Raising a lower bound with T1 and T2 operators, a few at a time: the out-of-plane π electrons of triacetylene with its C3–C4–C5 angle at 160°

Triacetylene (C₆H₂, SMILES C#CC#CC#C, with its heavy atoms numbered from the left), with its C3–C4–C5 angle set to 160°. Bond lengths in Å: C1–C2, C5–C6 1.21; C3–C4 1.22. We keep 6 electrons in 6 localized RHF/6-31G orbitals, and freeze the other 32. Filled in the mean field: 1 = π(C3–C4), 2 = π(C1–C2), 3 = π(C5–C6). Empty: 4 = π*(C3–C4), 5 = π*(C5–C6), 6 = π*(C1–C2).

Let a_p and b_p remove an up and a down electron from orbital p, and E_pq = a_p†a_q + b_p†b_q. Then H = Σ h_pq E_pq + ½ Σ (pq|rs) (E_pq E_rs − δ_qr E_ps) is defined by these rounded integrals, with h_pq = h_qp and (pq|rs) = (qp|rs) = (rs|pq). Any others are set to zero. That can drop small repulsion integrals, apart from their mean field, which we add to h. With that and the rounding, this H is only a model of the active space. Energies are in millihartree.
h11 = −1780, h22 = −1562, h33 = −1559, h44 = −1369, h55 = −1171, h66 = −1177, h12 = −65, h13 = −64, h15 = 24, h16 = −23, h23 = 14, h24 = −45, h25 = 13, h26 = 121, h34 = 44, h35 = −118, h36 = −13, h45 = 97, h46 = 78, h56 = 10
(11|11) = 463, (11|22) = 218, (11|33) = 218, (11|44) = 476, (11|55) = 226, (11|66) = 229, (22|22) = 468, (22|33) = 111, (22|44) = 228, (22|55) = 112, (22|66) = 479, (33|33) = 468, (33|44) = 233, (33|55) = 478, (33|66) = 113, (44|44) = 511, (44|55) = 241, (44|66) = 239, (55|55) = 512, (55|66) = 114, (66|66) = 512
(14|14) = 133, (15|15) = 15, (16|16) = 15, (24|24) = 15, (26|26) = 136, (34|34) = 16, (35|35) = 136
(11|15) = −43, (11|16) = 43, (11|24) = 39, (11|26) = −46, (11|34) = −39, (11|35) = 45, (11|46) = 14, (11|56) = −13, (22|14) = 44, (22|15) = −17, (22|16) = −39, (22|24) = −44, (22|25) = 16, (22|34) = −16, (22|35) = 14, (22|36) = 15, (22|46) = 14, (33|14) = −44, (33|15) = 39, (33|16) = 17, (33|24) = 17, (33|25) = −15, (33|26) = −14, (33|34) = 44, (33|36) = −16, (33|45) = 17, (44|13) = 12, (44|15) = −43, (44|16) = 44, (44|24) = 42, (44|26) = −49, (44|34) = −42, (44|35) = 51, (44|45) = 12, (44|46) = 15, (44|56) = −13, (55|14) = −46, (55|15) = 42, (55|16) = 18, (55|24) = 18, (55|25) = −16, (55|26) = −15, (55|34) = 44, (55|36) = −17, (55|45) = 18, (66|12) = 12, (66|14) = 49, (66|15) = −19, (66|16) = −42, (66|24) = −44, (66|25) = 17, (66|34) = −18, (66|35) = 15, (66|36) = 16, (66|46) = 15
(12|14) = 24, (12|26) = −24, (13|14) = −24, (13|35) = 24, (14|26) = −12, (14|35) = −12, (14|45) = −25, (14|46) = 25, (15|34) = 13, (16|24) = 13, (26|46) = −25, (35|45) = 25

E₀ is the lowest energy of this finite-basis H for 6 electrons with total spin 0. ⟨H⟩ is linear in the moments γ_pq = ⟨E_pq⟩ and Γ(pq|rs) = ⟨E_pq E_rs⟩ − δ_qr γ_ps, the spin-free one- and two-electron reduced density matrices (RDMs). As H is real, we can take the state to be real, with γ_pq = γ_qp and Γ(pq|rs) = Γ(rs|pq) = Γ(qp|sr). Minimizing ⟨H⟩ over all values of the moments that meet a chosen set of necessary conditions is a semidefinite program, and gives a lower bound (the variational 2-RDM method, or bootstrap).

Our operators are the excitations E_pq, the triplet excitations M_pq = √6 b_p†a_q, the singlet pairs S_pq = b_q a_p + b_p a_q, the triplet pairs T_pq = √6 a_q a_p, the hole pairs S† and T†, and c_p = √2 a_p and c†. The square roots only clear fractions. Averaging a state over all directions of its spin leaves γ and Γ unchanged, so we always do so, for trial states too. Then γ and Γ determine the averages of our operators' products, through ⟨a_p†a_q⟩ = γ_pq/2, ⟨a_p†b_r†b_s a_q⟩ = [2Γ(pq|rs) + Γ(ps|rq)]/6 and ⟨a_p†a_r†a_s a_q⟩ = [Γ(pq|rs) − Γ(ps|rq)]/6, and the same with a and b exchanged.

The N-representability conditions that we impose are:
- Sum rules, two for the number of electrons and one for the total spin: Σ γ_pp = 6, Σ_r Γ(pq|rr) = 5γ_pq and Σ_r Γ(pr|rq) = −γ_pq.
- The square O†O has ⟨O†O⟩ ≥ 0 for every real combination O of the operators in a chosen basis, so that their moment matrix ⟨A†B⟩ is positive semidefinite. It has a block for each type of operator, and the constant 1 counts as type E. Complete blocks give the P (S, T), Q (S†, T†) and G (E, M) conditions.

For a cubic operator O, the three-body terms cancel in the anticommutator {O†, O} = O†O + OO†, which we take as its square. So ⟨{O†, O}⟩ ≥ 0 is one more condition on the same moments (Erdahl). Cubic operators in the basis get blocks of their own, with entries ⟨{A†, B}⟩. The blocks Ec and Ma hold the products E_pq c_r (spin 1/2) and M_pq a_r (spin 3/2), and if complete they give the T2 condition. Sc and Ta hold S_pq c_r (spin 1/2) and T_pq a_r (spin 3/2), and give T1. Not all are independent, as S_pq c_r + S_qr c_p + S_rp c_q = 0. As in the T2′ condition, block Ec can also take linear operators L′ and L″, through ⟨(O + L′)†(O + L′) + (O + L″)(O + L″)†⟩ ≥ 0. We still write this as ⟨{O†, O}⟩, counting L′ and L″ among O's terms and marking them, as in c1′ and c1″.

This H is small enough to diagonalize, so we do that first. To make a trial state, we take the main kets of the exact lowest state, and optimize and round their amplitudes. This trial state, which we don't normalize, gives an upper bound. In its kets, pq creates the singlet pair a_p†b_q† + a_q†b_p†, and pp creates a_p†b_p†.
ψ = 1000|11 22 33⟩ − 169|11 22 55⟩ − 166|11 33 66⟩ − 160|22 33 44⟩ + 28|11 55 66⟩ − 28|15 22 34⟩ − 28|16 24 33⟩ + 27|22 33 45⟩ + 26|22 44 55⟩ + 26|33 44 66⟩ + 24|11 33 46⟩ + 23|11 22 45⟩ + 23|22 33 46⟩ − 16|12 33 44⟩ − 16|13 22 55⟩ − 14|22 33 55⟩ − 13|11 33 44⟩ − 12|11 22 44⟩ − 12|13 22 44⟩ − 11|12 33 66⟩ − 11|22 33 66⟩ − 6|11 22 56⟩ − 6|11 33 56⟩ + 6|16 25 33⟩ + 5|12 33 45⟩ − 5|14 22 35⟩ + 5|15 22 36⟩ + 5|15 22 44⟩ − 5|16 33 44⟩ − 5|22 33 56⟩ − 5|22 34 55⟩ + 5|24 33 66⟩ − 4|11 23 45⟩ + 4|11 23 55⟩ − 4|11 45 66⟩ − 4|11 46 55⟩ + 4|13 22 46⟩ − 4|14 26 33⟩ − 4|15 22 33⟩ + 4|15 34 66⟩ + 4|16 24 55⟩ − 4|22 46 55⟩ − 4|33 45 66⟩ − 4|44 55 66⟩ + 3|11 23 66⟩ + 3|15 26 33⟩ + 3|16 22 33⟩ + 3|16 22 35⟩ + 2|11 22 46⟩ + 2|11 23 44⟩ − 2|11 23 46⟩ − 2|11 24 35⟩ − 2|11 25 36⟩ + 2|11 33 45⟩ + 2|11 44 55⟩ + 2|11 44 66⟩ − 2|12 33 55⟩ + 2|12 44 55⟩ + 2|12 55 66⟩ + 2|13 44 66⟩ + 2|13 55 66⟩ + 2|22 55 66⟩ + 2|33 55 66⟩ + |11 34 56⟩
Its energy is U ≈ −6286.207, and its correlation energy, counted from its first ket, is 71. The orbitals hold 1.94, 1.94, 1.94, 0.06, 0.06 and 0.06 electrons. By the gap we mean U minus the lower bound, and by a gain or loss a rise or fall of the lower bound. We also use E₀ to judge our progress and decide when to stop.

We start with every linear and quadratic operator in the basis. The bound is then −6290.77.

At each step we look for single operators or small groups that would rule out the current minimizer, and shortlist them, mainly by cheap estimates that use ψ. We try each candidate by solving again, and keep the one that raises the bound most per operator. Those that we show or work through are picked afterwards: the winner, and a sample that favours large gains and violations. Choices are made before rounding, and ties or very near ties are broken arbitrarily. Gains, losses and computed bounds follow from the rounded gaps, so a very small gain or loss shows as zero. Moments, matrix entries, weights and other diagnostics are each rounded from unrounded values, so they can disagree in the last digits, or show as zero when small. Numbers are computed in floating point unless they are called proved. Proved bounds are rounded outwards, and the windows between them come from the printed numbers, as do percentages. By the minimizer we mean the optimal moments, taken near their analytic centre if they aren't unique.

The dual solution is a certificate: it writes ⟨H⟩ as the bound plus nonnegative terms, such as weighted squares. A term's slack is its value in ψ, so the slacks add up to the gap and show where the bound, or ψ, falls short. In a tight certificate, an operator's square can therefore have a large weight only if the operator nearly annihilates ψ. A certificate's split into squares isn't unique, so squares that we quote in different places can come from different splits.

Step 1. The gap is 4.56. We try 25 candidates, and show 7.
Slack in each block or other part of the certificate, leaving out any that rounds to zero: E 1.80, M 1.26, S 0.89, S† 0.41, T 0.11, T† 0.09.
Terms with most slack, taking at most one from each block: the square of E55 + 0.94 E33 − 0.87 E66 − 0.81 E22 + … with weight 100 has 0.5; the square of M55 + 0.85 M33 + 0.46 M44 + 0.42 M11 + … with weight 34 has 0.5.
Gains from some candidates: M11a2, M21a2, M41a4, M42a6 and M62a4 → 0.51; M11a2, M21a2 and M62a4 → 0.27; S11c6, S14c2, S22c6 and S24c1 → 0.23; S11c6, S22c6 and S24c1 → 0.21; S11c6, S24c1 and S25c1 → 0.15; S24c6, S26c4, S44c1, S55c1 and S66c1 → 0.35; S24c6, S44c1, S55c1 and S66c1 → 0.29.
A larger group can help where its members can't. So when progress is slow, we may also add many of a block's operators at once, and repeatedly drop those that the certificate needs least. Of the groups along the way that are small enough for one step (never over 14) and keep over 15% of the gain that the pruning starts with, we take the one that gains most per operator. Blocks that are hardly violated or lack fewer than four operators are left out. A dash means that the operators added gain too little to be worth pruning, or that pruning left no such group. In blocks Ec, Ma and Sc the pruning starts from only 64 of the missing operators.
block | lowest eigenvalue if complete | missing operators | gain from all | group left by pruning | its gain | per operator
Ec | −0.087 | 228 | 4.41 | E11c1, E11c3, E14c4, E15c4, E16c4, E22c1, E26c6, E35c5, E44c1, E55c2, c1′, c3′, c2″, c3″ | 0.29 | 0.021
Ma | −0.043 | 90 | 3.48 | M11a2, M11a3, M21a2, M31a3, M41a4, M41a5, M41a6, M42a6, M43a5, M53a4, M53a5, M62a4, M62a6 | 1.60 | 0.12
Sc | −0.049 | 90 | 3.84 | S11c4, S11c6, S15c3, S22c4, S22c6, S24c6, S33c4, S66c1, S66c4 | 0.59 | 0.066
Ta | −0.015 | 20 | 0.46 | T12a4, T12a6, T13a4, T13a5, T23a5, T23a6 | 0.28 | 0.047
We keep M11a2, M11a3, M21a2, M31a3, M41a4, M41a5, M41a6, M42a6, M43a5, M53a4, M53a5, M62a4 and M62a6.

In tables, O combines the new operators, and perhaps some already in the basis, so that its square has a negative average at the minimizer.

Steps 2 to 7, showing only what we keep:
step | gap | add | O | ⟨{O†, O}⟩ | in ψ | gain
2 | 2.957 | M34a5 | M53a5 + 0.26 M53a4 − 0.2 M41a4 − 0.2 M41a5 + 0.06 M34a5 | −0.0021 | 0.0021 | 0.086
3 | 2.871 | M51a5 | M43a5 − 0.6 M51a5 + 0.4 M31a3 + 0.2 M53a4 − 0.1 M21a2 | −0.0023 | 0.0047 | 0.093
4 | 2.778 | M61a4 | M51a5 − 0.9 M43a5 − 0.8 M61a4 − 0.1 M41a6 − 0.1 M53a4 | −0.0064 | 0.0082 | 0.105
5 | 2.673 | M51a4 | M51a5 + 0.8 M51a4 + 0.5 M21a2 + 0.5 M41a4 + 0.1 M41a5 | −0.0037 | 0.010 | 0.113
6 | 2.560 | M24a6 | M62a6 + 0.3 M11a2 − 0.25 M41a6 + 0.2 M62a4 + 0.05 M24a6 | −0.0022 | 0.0032 | 0.087
7 | 2.473 | M54a5 | M53a5 − 0.5 M54a5 − 0.3 M41a4 + 0.3 M53a4 − 0.2 M41a5 + 0.06 M34a5 | −0.0016 | 0.0039 | 0.069

Step 8. The gap is 2.404. We try 48 candidates, and show 4.
Terms with most slack: the square of E55 − 0.95 E66 + 0.91 E33 − 0.85 E22 + … with weight 98 has 0.38; the square of M31a3 + 0.98 M53a5 + 0.94 M62a6 + 0.85 M21a2 + … with weight 13 has 0.26; the square of M26 − 0.82 M35 − 0.52 M44 − 0.3 M15 + … with weight 17 has 0.15.
The off-diagonal moments that lower the minimizer's energy most, relative to ψ, are Γ(14|14) = −0.315 (−0.308 in ψ; coefficient 133 in ⟨H⟩, counting every term with this moment), Γ(11|15) = 0.002 (−0.007 in ψ; coefficient −86 in ⟨H⟩) and Γ(33|34) = −0.007 (0.000 in ψ; coefficient 88 in ⟨H⟩).
Gains from some candidates: M14a5 → 0.059; M14a6 → 0.055; M52a6 → 0.029; M63a6 → 0.021.
We again add many operators at once and prune them. In blocks Ec, Ma and Sc the pruning starts from only 64 of the missing operators.
block | lowest eigenvalue if complete | missing operators | gain from all | group left by pruning | its gain | per operator
Ec | −0.063 | 228 | 2.256 | E11c4, E26c2, E33c5, E33c6, E42c1, E55c3, E62c2, c6′, c4″, c5″ | 0.040 | 0.0040
Ma | −0.020 | 71 | 1.320 | M13a5, M14a5, M14a6 | 0.189 | 0.063
Sc | −0.024 | 90 | 1.689 | – | – | –
Ta | −0.0093 | 20 | 0.164 | T13a5, T14a5, T14a6, T23a5, T25a6, T34a5, T35a6 | 0.108 | 0.015
We keep M13a5, M14a5 and M14a6.
Along the way we also measured M14a5 and M14a6 together, which would have gained 0.130. That is more per operator than our choice, but we passed them over for gaining too little in all.

Steps 9 to 11, showing only what we keep:
step | gap | add | O | ⟨{O†, O}⟩ | in ψ | gain
9 | 2.215 | M12a6, M64a6 | M62a6 + 0.5 M12a6 + 0.5 M64a6 − 0.2 M41a6 + 0.2 M62a4 + 0.05 M24a6 | −0.0016 | 0.0035 | 0.115
10 | 2.100 | M42a5 | M42a6 + 0.3 M21a2 + 0.2 M51a5 + 0.17 M62a4 − 0.14 M42a5 + 0.01 M14a6 | −0.00060 | 0.0049 | 0.048
11 | 2.052 | M52a6 | M52a6 + 0.5 M51a4 + 0.3 M53a5 − 0.2 M11a2 − 0.2 M21a2 | −0.0022 | 0.0052 | 0.035

Step 12. The gap is 2.017. We try 48 candidates, and show 6.
Slack by part: E 0.91, M 0.22, S 0.22, S† 0.21, T 0.01, T† 0.05, Ma 0.40.
add | O | ⟨{O†, O}⟩ | in ψ | gain
E26c6, E55c2, E66c2 | E66c2 − 0.4 E55c2 − 0.3 E26c6 | −0.025 | 0.052 | 0.018
M12a4, M22a6 | M52a6 − 0.8 M22a6 + 0.5 M51a4 + 0.3 M53a5 + 0.1 M12a4 | −0.0052 | 0.0066 | 0.052
M22a5, M22a6, M42a4 | M52a6 + 0.5 M51a4 − 0.4 M22a6 + 0.3 M42a4 + 0.1 M22a5 + 0.1 M41a5 | −0.0034 | 0.0081 | 0.062
M45a6 | (no short one found with round coefficients and a sizeable violation) | – | – | 0.040
T12a6, T13a4, T23a6 | T23a6 + 0.7 T12a6 + 0.5 T13a4 | −0.0068 | 0.0037 | 0.023
T14a5, T25a6, T34a5 | T14a5 + 0.7 T34a5 − 0.5 T25a6 | −0.0068 | 0.0037 | 0.023
We keep M45a6, which takes two electrons from π*(C5–C6) and π*(C1–C2) and puts one into π*(C3–C4).

Step 13. The gap is 1.977. We try 50 candidates, and show 9.
The minimizer has Γ(55|66) = 0.06 (0.00 in ψ) and Γ(25|52) = −0.037 (−0.060 in ψ; coefficient 0 in ⟨H⟩). For A = M52a6, B = M52a5, C = M11a2 and D = M41a6,
⟨{A†, A}⟩ = 3γ55 − 2Γ(22|55) + Γ(22|66) − Γ(25|52) − Γ(26|62) − 2Γ(55|66) − Γ(56|65) = 0.00840
⟨{A†, B}⟩ = Γ(22|56) − Γ(25|62) − 3Γ(55|56) = 0.01044, ⟨{B†, B}⟩ = 3γ55 − Γ(22|55) − 2Γ(25|52) − 3Γ(55|55) = 0.0180
⟨{A†, C}⟩ = Γ(11|56) + 2Γ(15|61) = 0.00345, ⟨{B†, C}⟩ = Γ(11|55) + 2Γ(15|51) = 0.00843, ⟨{C†, C}⟩ = 3γ11 − 3Γ(11|11) − Γ(11|22) − 2Γ(12|21) = 0.0175
⟨{A†, D}⟩ = −2Γ(12|54) − Γ(14|52) = 0.0149, ⟨{B†, D}⟩ = 0, ⟨{C†, D}⟩ = −Γ(12|64) − 2Γ(14|62) = 0.0507, ⟨{D†, D}⟩ = 3γ44 − 2Γ(11|44) + Γ(11|66) − Γ(14|41) − Γ(16|61) − 2Γ(44|66) − Γ(46|64) = 0.318
So O = A − 0.8B + 0.6C − 0.14D has ⟨{O†, O}⟩ = −0.00089, against 0.0073 in ψ.
Adding M52a5 gains 0.022.
Other candidates:
add | O | ⟨{O†, O}⟩ | in ψ | gain
E26c6, E55c2, E66c2 | E66c2 − 0.4 E55c2 − 0.3 E26c6 | −0.024 | 0.052 | 0.017
M22a5, M23a5 | M53a5 − 0.4 M22a5 + 0.4 M23a5 − 0.2 M41a5 + 0.2 M53a4 + 0.05 M34a5 | −0.0032 | 0.0040 | 0.030
M22a6 | M52a6 + 0.6 M51a4 − 0.4 M22a6 + 0.3 M53a5 − 0.03 M41a6 | −0.0015 | 0.0064 | 0.018
M31a4, M32a6, M33a5 | M31a4 + 0.7 M33a5 + 0.6 M32a6 − 0.6 M43a5 − 0.2 M62a6 − 0.1 M53a4 | −0.0016 | 0.010 | 0.088
M42a4 | M52a6 + 0.8 M42a6 + 0.7 M42a4 + 0.4 M51a4 + 0.1 M41a5 − 0.03 M24a6 | −0.0031 | 0.010 | 0.025
M43a4 | M43a5 + 0.4 M43a4 − 0.4 M51a5 + 0.06 M53a4 − 0.02 M34a5 | −0.00082 | 0.0026 | 0.036
M43a4, M63a5 | M63a5 + 0.6 M43a4 + 0.6 M43a5 + 0.6 M61a4 + 0.1 M41a6 − 0.03 M34a5 | −0.0029 | 0.0090 | 0.058
T14a5, T25a6, T34a5 | T14a5 + 0.8 T34a5 − 0.5 T25a6 | −0.0089 | 0.0036 | 0.031
We keep M43a4, which takes two electrons from π(C5–C6) and π*(C3–C4) and puts one into π*(C3–C4). The new certificate has M43a4 in the square of M43a5 − 0.48 M51a5 − 0.42 M51a4 + 0.26 M43a4 + 0.13 M53a4 + …, with weight 21, and its cross terms with M43a4 supply 8.2 of the coefficient 34 of Γ(33|45) in ⟨H⟩.

Step 14. The gap is 1.941. We try 50 candidates, and show 7.
Gains from some candidates: E26c6, E55c2 and E66c2 → 0.019; M21a4, M22a6 and M23a5 → 0.084; M24a5 → 0.017; M32a6 → 0.027; M33a5, M63a5 and M64a5 → 0.056; M44a6 → 0.025; T13a5, T14a5 and T34a5 → 0.025.
We again add many operators at once and prune them. In blocks Ec and Sc the pruning starts from only 64 of the missing operators.
block | lowest eigenvalue if complete | missing operators | gain from all | group left by pruning | its gain | per operator
Ec | −0.071 | 228 | 1.793 | E11c1, E13c1, E15c4, E24c6, E31c3, E35c4, E35c5, E55c3, E66c3, c1′, c3″ | 0.065 | 0.0059
Ma | −0.015 | 62 | 0.857 | M11a4, M13a4, M21a6, M31a5, M33a5, M63a5 | 0.187 | 0.031
Sc | −0.019 | 90 | 1.250 | S11c2, S11c3, S11c5, S33c4, S33c5, S34c5, S44c1, S44c2, S44c3, S55c1, S55c4, S66c1 | 0.199 | 0.017
Ta | −0.0083 | 20 | 0.116 | T13a5, T14a5, T14a6, T23a5, T25a6, T34a5, T35a6 | 0.086 | 0.012
We keep M11a4, M13a4, M21a6, M31a5, M33a5 and M63a5.

Step 15. The gap is 1.754. We try 49 candidates, and show 5.
Terms with most slack: the square of E55 + 0.94 E33 − 0.59 E66 − 0.85 + … with weight 124 has 0.28; the square of M43a5 − M41a4 + 0.84 M31a3 + 0.8 M62a6 + … with weight 13 has 0.16; the square of M35 − 0.89 M26 + 0.4 M15 + 0.4 M44 + … with weight 17 has 0.09.
Off the diagonal, the energy is lowered most by Γ(15|34) = −0.117 (−0.098 in ψ; coefficient 26 in ⟨H⟩), Γ(14|14) = −0.311 (−0.308 in ψ; coefficient 133 in ⟨H⟩), Γ(11|15) = −0.002 (−0.007 in ψ; coefficient −86 in ⟨H⟩) and γ45 = −0.0220 (−0.0197 in ψ; coefficient 194 in ⟨H⟩).
The minimizer has γ66 = 0.0621 (0.0591 in ψ) and Γ(33|66) = 0.07 (0.11 in ψ). For A = T14a6, B = T24a6 and C = T35a6,
⟨{A†, A}⟩ = 6 − 3γ11 − 3γ44 − 3γ66 + Γ(11|44) + Γ(11|66) − Γ(14|41) − Γ(16|61) + Γ(44|66) − Γ(46|64) = 0.010
⟨{A†, B}⟩ = −3γ12 + Γ(12|44) + Γ(12|66) − Γ(14|42) − Γ(16|62) = −0.0067, ⟨{B†, B}⟩ = 6 − 3γ22 − 3γ44 − 3γ66 + Γ(22|44) + Γ(22|66) − Γ(24|42) − Γ(26|62) + Γ(44|66) − Γ(46|64) = 0.004
⟨{A†, C}⟩ = Γ(13|45) − Γ(15|43) = −0.0113, ⟨{B†, C}⟩ = Γ(23|45) − Γ(25|43) = −0.0022, ⟨{C†, C}⟩ = 6 − 3γ33 − 3γ55 − 3γ66 + Γ(33|55) + Γ(33|66) − Γ(35|53) − Γ(36|63) + Γ(55|66) − Γ(56|65) = 0.014
So O = A + B + 0.7C has ⟨{O†, O}⟩ = −0.011, against 0.0036 in ψ.
Adding T14a6, T24a6 and T35a6 gains 0.023, though none of them helps alone.
Other candidates:
add | O | ⟨{O†, O}⟩ | in ψ | gain
E26c6, E55c2, E66c2 | E66c2 − 0.4 E55c2 − 0.3 E26c6 | −0.023 | 0.052 | 0.013
M12a4, M22a6 | M42a6 + 0.9 M22a6 − 0.7 M52a6 − 0.2 M12a4 + 0.1 M62a4 + 0.02 M14a6 | −0.0045 | 0.0055 | 0.055
M42a4 | M42a6 + 0.6 M42a4 + 0.3 M52a6 − 0.03 M24a6 + 0.01 M14a6 | −0.00087 | 0.0042 | 0.043
M52a5 | (no short one found with round coefficients and a sizeable violation) | – | – | 0.044
We keep M52a5, which takes two electrons from π(C1–C2) and π*(C5–C6) and puts one into π*(C5–C6).

Step 16. The gap is 1.710. We try 47 candidates, and show 5.
The minimizer has Γ(22|55) = 0.08 (0.12 in ψ) and Γ(25|52) = −0.037 (−0.060 in ψ; coefficient 0 in ⟨H⟩). For A = T13a5, B = T23a5 and C = T12a4,
⟨{A†, A}⟩ = 6 − 3γ11 − 3γ33 − 3γ55 + Γ(11|33) + Γ(11|55) − Γ(13|31) − Γ(15|51) + Γ(33|55) − Γ(35|53) = 0.004
⟨{A†, B}⟩ = −3γ12 + Γ(12|33) + Γ(12|55) − Γ(13|32) − Γ(15|52) = 0.0067, ⟨{B†, B}⟩ = 6 − 3γ22 − 3γ33 − 3γ55 + Γ(22|33) + Γ(22|55) − Γ(23|32) − Γ(25|52) + Γ(33|55) − Γ(35|53) = 0.011
⟨{A†, C}⟩ = Γ(23|45) − Γ(25|43) = −0.0017, ⟨{B†, C}⟩ = −Γ(13|45) + Γ(15|43) = 0.0112, ⟨{C†, C}⟩ = 6 − 3γ11 − 3γ22 − 3γ44 + Γ(11|22) + Γ(11|44) − Γ(12|21) − Γ(14|41) + Γ(22|44) − Γ(24|42) = 0.014
So O = A − B + 0.7C has ⟨{O†, O}⟩ = −0.010, against 0.0036 in ψ.
Adding T12a4, T13a5 and T23a5 gains 0.022, though none of them helps alone.
Other candidates:
add | O | ⟨{O†, O}⟩ | in ψ | gain
E26c6, E55c2, E66c2 | E66c2 − 0.4 E55c2 − 0.3 E26c6 | −0.023 | 0.052 | 0.015
M22a3 | (no short one found with round coefficients and a sizeable violation) | – | – | 0.038
M31a4, M32a6 | M21a2 − 0.8 M31a4 − 0.5 M32a6 − 0.4 M33a5 + 0.3 M11a2 + 0.16 M62a4 | −0.0022 | 0.0071 | 0.064
M63a6 | M11a3 + M31a3 − 0.7 M63a6 + 0.4 M63a5 − 0.18 M41a5 + 0.15 M53a4 | −0.00083 | 0.0057 | 0.038
We keep M22a3, which takes two electrons from π(C1–C2) and π(C5–C6) and puts one into π(C1–C2). The new certificate has M22a3 in the square of M31a3 + 0.93 M43a5 + 0.77 M53a5 − 0.5 M22a3 + …, with weight 12.

Step 17. The gap is 1.672. We try 49 candidates, and show 7.
The minimizer has Γ(55|66) = 0.058 (0.00 in ψ), γ22 = 1.94, γ55 = 0.065, γ66 = 0.062, Γ(22|66) = 0.01, Γ(26|26) = −0.324, Γ(55|55) = 0.058 and Γ(66|66) = 0.056. For O = E66c2 − 0.4 E55c2 − 0.3 E26c6,
⟨{O†, O}⟩ = [2γ66 + 2Γ(66|66)] + 0.16[2γ55 + 2Γ(55|55)] + 0.09[γ22 − Γ(22|66) + Γ(66|66)] − 1.6Γ(55|66) + 1.2Γ(26|26) = 0.236 + 0.039 + 0.179 − 0.093 − 0.389 = −0.028, against 0.052 in ψ.
Adding E26c6, E55c2 and E66c2 gains 0.018, though none of them helps alone.
Other candidates:
add | O | ⟨{O†, O}⟩ | in ψ | gain
M21a4, M22a6, M23a5 | M54a5 + 0.7 M21a4 + 0.7 M23a5 + 0.5 M22a6 − 0.4 M52a6 − 0.1 M31a5 | −0.0028 | 0.0076 | 0.090
M21a4, M23a5 | M54a5 + 0.6 M23a5 − 0.4 M13a5 + 0.4 M21a4 − 0.2 M31a5 + 0.2 M53a5 | −0.0018 | 0.0056 | 0.050
M31a4 | M21a2 + 0.4 M11a2 − 0.4 M31a4 + 0.15 M62a4 − 0.06 M13a4 − 0.06 M41a6 | −0.00057 | 0.0041 | 0.029
M31a4, M32a6 | M21a2 − 0.7 M31a4 − 0.5 M32a6 − 0.4 M33a5 + 0.3 M11a2 + 0.15 M62a4 | −0.0032 | 0.0056 | 0.058
T12a4, T13a5, T23a5 | T13a5 − T23a5 + 0.8 T12a4 | −0.0093 | 0.0037 | 0.016
T12a6, T23a6 | T12a6 + 0.7 T23a6 | −0.0012 | 0.0033 | 0.002
We keep M21a4, M22a6 and M23a5. Since M21a4 puts an electron into the nearly full π(C1–C2), and its adjoint puts an electron into the nearly full π(C3–C4), both nearly annihilate ψ, and its square averages to only 0.020 there. The new certificate has M21a4 in the square of M41a4 + 0.72 M11a4 − 0.67 M42a6 − 0.6 M21a4 + …, with weight 10, and its cross terms with M21a4 supply −27 of the coefficient −130 of γ12 in ⟨H⟩.

Step 18. The gap is 1.582. We try 48 candidates, and show 4.
Gains from some candidates: E26c6, E55c2 and E66c2 → 0.004; M31a4 and M32a6 → 0.044; M32a3 → 0.020; M44a5 → 0.028.
We again add many operators at once and prune them. In blocks Ec and Sc the pruning starts from only 64 of the missing operators.
block | lowest eigenvalue if complete | missing operators | gain from all | group left by pruning | its gain | per operator
Ec | −0.052 | 228 | 1.434 | E11c5, E11c6, E22c5, E33c6, E42c1, E43c1, E44c5, E44c6, E53c3, E55c5, E62c2, E66c6, c5″, c6″ | 0.027 | 0.0019
Ma | −0.010 | 51 | 0.498 | M31a4, M32a6, M33a4, M51a3 | 0.089 | 0.022
Sc | −0.014 | 90 | 0.913 | – | – | –
Ta | −0.0052 | 20 | 0.063 | – | – | –
We keep M44a5, which takes two electrons from π*(C3–C4) and π*(C5–C6) and puts one into π*(C3–C4).

Step 19. The gap is 1.554. We try 48 candidates, and show 4.
The minimizer has Γ(55|66) = 0.05 (0.00 in ψ). For A = E66c2, B = E55c2 and C = E26c6,
⟨{A†, A}⟩ = 2γ66 + 2Γ(66|66) = 0.236
⟨{A†, B}⟩ = 2Γ(55|66) = 0.096, ⟨{B†, B}⟩ = 2γ55 + 2Γ(55|55) = 0.247
⟨{A†, C}⟩ = −2Γ(26|26) = 0.647, ⟨{B†, C}⟩ = 0, ⟨{C†, C}⟩ = γ22 − Γ(22|66) + Γ(66|66) = 1.98
So O = A − 0.4B − 0.3C has ⟨{O†, O}⟩ = −0.011, against 0.052 in ψ.
Adding E26c6, E55c2 and E66c2 gains 0.003, though none of them helps alone.
Other candidates:
add | O | ⟨{O†, O}⟩ | in ψ | gain
M12a4 | (no short one found with round coefficients and a sizeable violation) | – | – | 0.026
T12a4, T13a5, T23a5 | T13a5 − 0.9 T23a5 + 0.6 T12a4 | −0.0037 | 0.0028 | 0.007
T12a6, T13a4, T23a6 | T12a6 + T23a6 + 0.4 T13a4 | −0.0041 | 0.0039 | 0.010
We keep M12a4, which takes two electrons from π(C1–C2) and π*(C3–C4) and puts one into π(C3–C4).

Step 20. The gap is 1.528. We try 48 candidates, and show 4.
The minimizer has Γ(33|66) = 0.08 (0.11 in ψ) and Γ(36|63) = −0.038 (−0.057 in ψ; coefficient 0 in ⟨H⟩). For A = T23a6, B = T12a6 and C = T13a4,
⟨{A†, A}⟩ = 6 − 3γ22 − 3γ33 − 3γ66 + Γ(22|33) + Γ(22|66) − Γ(23|32) − Γ(26|62) + Γ(33|66) − Γ(36|63) = 0.0077
⟨{A†, B}⟩ = 3γ13 + Γ(12|23) − Γ(13|22) − Γ(13|66) + Γ(16|63) = −0.0057, ⟨{B†, B}⟩ = 6 − 3γ11 − 3γ22 − 3γ66 + Γ(11|22) + Γ(11|66) − Γ(12|21) − Γ(16|61) + Γ(22|66) − Γ(26|62) = 0.0031
⟨{A†, C}⟩ = Γ(12|46) − Γ(16|42) = −0.0095, ⟨{B†, C}⟩ = Γ(23|64) − Γ(24|63) = 0.0021, ⟨{C†, C}⟩ = 6 − 3γ11 − 3γ33 − 3γ44 + Γ(11|33) + Γ(11|44) − Γ(13|31) − Γ(14|41) + Γ(33|44) − Γ(34|43) = 0.015
So O = A + 0.9B + 0.5C has ⟨{O†, O}⟩ = −0.0039, against 0.0036 in ψ.
Adding T12a6, T13a4 and T23a6 gains 0.011, though none of them helps alone.
Other candidates:
add | O | ⟨{O†, O}⟩ | in ψ | gain
E26c6, E55c2, E66c2 | E66c2 − 0.4 E55c2 − 0.3 E26c6 | −0.0085 | 0.052 | 0.002
M32a3 | (no short one found with round coefficients and a sizeable violation) | – | – | 0.027
T14a5, T25a6, T34a5 | T14a5 + 0.9 T34a5 − 0.5 T25a6 | −0.0040 | 0.0036 | 0.011
We keep M32a3, which takes two electrons from π(C1–C2) and π(C5–C6) and puts one into π(C5–C6). The new certificate has M32a3 in the square of M42a6 + 0.38 M43a5 − 0.37 M52a5 − 0.3 M32a3 + …, with weight 21.

Step 21. The gap is 1.501. We try 48 candidates, and show 3.
add | O | ⟨{O†, O}⟩ | in ψ | gain
E26c6, E55c2, E66c2 | E66c2 − 0.4 E55c2 − 0.3 E26c6 | −0.0084 | 0.052 | 0.002
M41a3 | (no short one found with round coefficients and a sizeable violation) | – | – | 0.023
T14a5, T25a6, T34a5 | T14a5 + 0.9 T34a5 − 0.5 T25a6 | −0.0040 | 0.0036 | 0.010
We keep M41a3, which takes two electrons from π(C3–C4) and π(C5–C6) and puts one into π*(C3–C4).

Step 22. The gap is 1.478. We try 48 candidates, and show 4.
Slack by part: E 0.65, M 0.12, S 0.12, S† 0.10, Ma 0.49.
add | O | ⟨{O†, O}⟩ | in ψ | gain
E26c6, E55c2, E66c2 | E66c2 − 0.4 E55c2 − 0.3 E26c6 | −0.011 | 0.052 | 0.003
M11a5 | (no short one found with round coefficients and a sizeable violation) | – | – | 0.022
T12a6, T13a4, T23a6 | T23a6 + 0.9 T12a6 + 0.5 T13a4 | −0.0027 | 0.0036 | 0.005
T14a5, T25a6, T34a5 | T14a5 + 0.9 T34a5 − 0.5 T25a6 | −0.0027 | 0.0036 | 0.005
We keep M11a5, which takes two electrons from π(C3–C4) and π*(C5–C6) and puts one into π(C3–C4).

Step 23. The gap is 1.456. We try 48 candidates, and show 3.
add | O | ⟨{O†, O}⟩ | in ψ | gain
E26c6, E55c2, E66c2 | E66c2 − 0.4 E55c2 − 0.3 E26c6 | −0.010 | 0.052 | 0.003
M41a2 | (no short one found with round coefficients and a sizeable violation) | – | – | 0.021
T12a4, T13a5, T23a5 | T13a5 − 0.9 T23a5 + 0.4 T12a4 | −0.0028 | 0.0032 | 0.006
We keep M41a2, which takes two electrons from π(C3–C4) and π(C1–C2) and puts one into π*(C3–C4).

At steps 2, 9, 11 and 15 we also tried adding many operators at once and pruning them, but got no better small group. With 45 operators added, the bound is −6287.642 and the gap is 1.435. We stop here, after trying two more steps and undoing them, because they gain little per operator. The first one's best candidate, M12a3, would gain only 0.017. Adding many operators at once and pruning them gives no better small group.

Gains from completing one block: Ec → 1.287; Ma → 0.351; Sc → 0.776; Ta → 0.026.
Completing every cubic block would leave a gap of 0.148.

To see which of the first 18 choices still matter, we take each out of the final basis in turn:
operators | gain when added | loss if removed now
M11a2, M11a3, M21a2, M31a3, M41a4, M41a5, M41a6, M42a6, M43a5, M53a4, M53a5, M62a4, M62a6 | 1.60 | 1.169
M34a5 | 0.086 | 0.023
M51a5 | 0.093 | 0.083
M61a4 | 0.105 | 0.110
M51a4 | 0.113 | 0.076
M24a6 | 0.087 | 0.027
M54a5 | 0.069 | 0.019
M13a5, M14a5, M14a6 | 0.189 | 0.183
M12a6, M64a6 | 0.115 | 0.080
M42a5 | 0.048 | 0.009
M52a6 | 0.035 | 0.060
M45a6 | 0.040 | 0.041
M43a4 | 0.036 | 0.076
M11a4, M13a4, M21a6, M31a5, M33a5, M63a5 | 0.187 | 0.235
M52a5 | 0.044 | 0.063
M22a3 | 0.038 | 0.030
M21a4, M22a6, M23a5 | 0.090 | 0.117
M44a5 | 0.028 | 0.031

Call an orbital full if it holds over 1.5 electrons in ψ, empty if under 0.5, and otherwise half-full. This is what the bound loses when a whole class of operators is taken out of the basis, leaving aside the constant and any linear operators:
block | takes electrons from | puts them into | operators | loss
Ma | full, full | full | 6 | 0.388
Ma | empty, full | full | 12 | 0.492
Ma | empty, empty | full | 4 | 0.181
Ma | full, full | empty | 2 | 0.046
Ma | empty, full | empty | 17 | 1.340
Ma | empty, empty | empty | 4 | 0.112

A cheaper search takes the candidate with the highest score per operator at each step, without trying the others. Let −v be the lowest eigenvalue that the candidate's block would have at the minimizer, and s the average in ψ of that eigenvector's square. To offset the factors √6, we divide the violations in blocks Ma and Ta by 1.5 before comparing them. From the same start, each score picks up to 13 operators, and stops sooner if it finds no candidate that fits. These are its picks, and the gap after each:
By the violation v: E26c6, E55c2 and E66c2 → 4.54; E46c2 → 4.52; S24c6, S44c1, S55c1 and S66c1 → 4.21; S34c5 → 4.04; S14c5 → 3.95; S56c3 → 3.86; S56c2 → 3.78; S14c6 → 3.70.
By the relative violation v/(v + s): T12a4 and T12a6 → 4.51; T23a6 → 4.47; T13a5 → 4.47; T13a4 → 4.34; T24a6 → 4.30; T23a5 → 4.24; T14a6 → 4.18; T35a6 → 4.18; T34a5 → 4.17; T23a4 → 4.14; S16c2 and S22c4 → 3.87.
By their product v²/(v + s): S16c2 and S22c4 → 4.42; S15c3 and S33c4 → 4.27; S11c4 → 4.10; S14c2 → 3.97; S23c6 → 3.85; S23c5 → 3.77; S14c3 → 3.67; S13c5 → 3.60; T12a4 and T12a6 → 3.50; T23a6 → 3.43.
The search above, which also added many operators at once and pruned them, left 2.957 after 13 operators.

The sum-of-squares certificate for the conditions that we chose, rounded to rational numbers and verified in exact arithmetic, proves E₀ ≥ −6287.643. These are some of its main squares:
weight | operator | slack
198 | E66 + 0.98 E22 + 0.19 E14 − 2.35 + … | 0.16
185 | E55 + 0.97 E33 − 0.25 E14 − 2.06 + … | 0.20
46 | M21a2 + 0.54 M51a5 + 0.4 M31a3 − 0.38 M61a4 + … | 0.07
33 | M43a5 + 0.36 M43a4 − 0.35 M51a5 + 0.34 M11a4 + … | 0.08
27 | M41a4 + 0.5 M13a5 − 0.42 M53a5 − 0.37 M62a6 + … | 0.09
21 | M42a6 − 0.57 M11a4 + 0.43 M22a6 + 0.43 M51a5 + … | 0.07
The sum E22 + E66 counts the electrons in π(C1–C2) and π*(C1–C2) together, and that number fluctuates much less than its parts: its variance is 0.0045 in ψ, against 0.11 for E66 alone.
The sum E33 + E55 counts the electrons in π(C5–C6) and π*(C5–C6) together, and that number fluctuates much less than its parts: its variance is 0.0050 in ψ, against 0.11 for E55 alone.
Since M42a6 takes an electron from the nearly empty π*(C1–C2), and its adjoint puts an electron into the nearly full π(C1–C2), both nearly annihilate ψ, and its square averages to only 0.0050 there.

With the trial state, we have proved −6287.643 ≤ E₀ ≤ −6286.207, a window of 1.436, or 2.0% of ψ's correlation energy. Our earlier diagonalization gave E₀ ≈ −6286.325, so the lower bound is off by 1.318 and the upper by 0.118.